Entropy of the hard-core lattice gas on the PtS net

The infinite PtS net has sites A, B, C and D in each cell (x,y,z). The bonds are A–B, A–B(−1,0,0), A–D(0,0,−1), A–D(−1,0,−1), B–C, B–C(0,−1,0), C–D, C–D(0,1,0) and their translates, where a bare letter means cell 0. Each site holds n = 0 or 1 particles. The Boltzmann weight has a factor (1 − nᵢnⱼ) for each bond. Z sums these weights on a box of N sites with free boundaries. Bound p = lim (ln Z)/N, the entropy per site.

Bounds are rounded outwards (lower ones down, upper ones up). Gaps and percentages come from the printed numbers.

Give the states 0, 1 independent probabilities (1, 0) on A and C; (1/2, 1/2) on B and D, which breaks no exclusion. No state has an entropy above p, so p ≥ 0.3465.

Order the sites by z, then y, then x, then letter, and write the weight as a product of one factor W per site, which depends on that site and on a few earlier ones, its shield. Summing over the last site turns its W into a number R(shield), and so on backwards, so each site multiplies Z by between min R and max R. Moving a positive factor from some sites in one W to their translates in another leaves p unchanged, and can make R more even. Each site is numbered 0, and its shield 1, 2, … is the first k of its list, but always includes those before the semicolon, with which it interacts.
A: B(−1,0,0), D(0,0,−1), D(−1,0,−1); C(0,−1,0), D(1,0,−1), C(1,−1,0), D(0,1,−1), D(1,1,−1), D(−1,0,0), D(−1,1,−1)
B: A, C(0,−1,0); D(1,0,−1), D(0,0,−1), C(1,−1,0), D(0,1,−1), D(1,1,−1), D(−1,0,0), D(−1,1,−1), D(2,0,−1)
C: B; C(0,−1,0), D(0,1,−1), D(−1,0,0), D(1,1,−1), D(−1,1,−1), C(−1,0,0), C(1,−1,0), D(0,2,−1), D(1,2,−1)
D: C, C(0,−1,0); D(−1,0,0), C(1,−1,0), D(−2,0,0), C(2,−1,0), D(0,−1,0), D(1,−1,0), D(−1,−1,0), D(1,1,−1)
States that break an exclusion within the shield cannot occur, and are left out.

With nothing moved, only the sites that interact with site 0 matter.
A: W = (1 − n₀n₁)(1 − n₀n₂)(1 − n₀n₃), so R(000) = 2, and otherwise R = 1.
B: W = (1 − n₀n₁)(1 − n₀n₂), so R(00) = 2, R(01) = R(10) = R(11) = 1.
C: W = (1 − n₀n₁), so R(0) = 2, R(1) = 1.
D: W = (1 − n₀n₁)(1 − n₀n₂), so R(00) = 2, R(01) = R(10) = R(11) = 1.
Hence 1 × 1 × 1 × 1 ≤ e^(4p) ≤ 2 × 2 × 2 × 2, and 0.000 ≤ p ≤ 0.694.

At k = 1, move factors from 1 of A to 0 of B; 2 of A to 0 of D; 3 of A to 0 of D; 1 of B to 0 of A; 2 of B to 0 of C; 1 of C to 0 of B; 1 of D to 0 of C and 2 of D to 0 of C.
A: W = (1 − n₀n₁)(1 − n₀n₂)(1 − n₀n₃) · (6/5)^(n₁ + n₂ + n₃) · (4/5)^n₀, so R(000) = 1 + 4/5 = 9/5, R(001) = R(010) = R(100) = 6/5, R(011) = R(101) = R(110) = 36/25, R(111) = 216/125.
B: W = (1 − n₀n₁)(1 − n₀n₂) · (5/6)^n₀ · (5/4)^(n₁ + n₂) · (2/3)^n₀, so R(00) = 1 + 5/9 = 14/9, R(01) = R(10) = 5/4, R(11) = 25/16.
C: W = (1 − n₀n₁) · (4/5)^n₀ · (3/2)^n₁ · (7/9)^(2n₀), so R(0) = 1 + 196/405 = 601/405, R(1) = 3/2.
D: W = (1 − n₀n₁)(1 − n₀n₂) · (5/6)^(2n₀) · (9/7)^(n₁ + n₂), so R(00) = 1 + 25/36 = 61/36, R(01) = R(10) = 9/7, R(11) = 81/49.
Hence 6/5 × 5/4 × 601/405 × 9/7 ≤ e^(4p) ≤ 9/5 × 25/16 × 3/2 × 61/36, and 0.262 ≤ p ≤ 0.492.

Next, arbitrary moved factors are optimized for each side separately, the lower one by a local search. The upper bound is then the Markov entropy decomposition, which replaces the entropy per site by that of a site given its shield. Gaps are relative to Δ ≈ 0.404, the midpoint of the best bounds.
k | shield states | p ≥ | p ≤ | gap/Δ | time
1 | 18 | 0.377 | 0.482 | 26% | 0.1 s
2 | 19 | 0.383 | 0.461 | 19% | 0.1 s
3 | 30 | 0.383 | 0.441 | 14% | 0.2 s
4 | 56 | 0.391 | 0.417 | 6.4% | 0.2 s
6 | 224 | 0.398 | 0.413 | 3.7% | 0.3 s
8 | 736 | 0.4001 | 0.4091 | 2.2% | 0.9 s
10 | 2,944 | 0.4015 | 0.4069 | 1.3% | 8 s

The Bethe approximation, 0.4012, lies 0.074% of Δ below the best lower bound. At k = 6, the upper bound is 0.694 with nothing moved, 0.482 with one-site factors, 0.422 with pairs and 0.413 with triples, as with all factors.

The local distribution that attains the k = 10 upper bound has, uncertified, ⟨nᵢ⟩ = 0.227, against 0.250 in the product state. With an added weight w^(nᵢ) for each site, w = 5/6 gives p ≤ 0.3669 and w = 6/5 gives p ≤ 0.4499. As p is convex in ln w, with slope ⟨nᵢ⟩, chords to p ≥ 0.4015 prove 0.189 ≤ ⟨nᵢ⟩ ≤ 0.266, averaged over sites.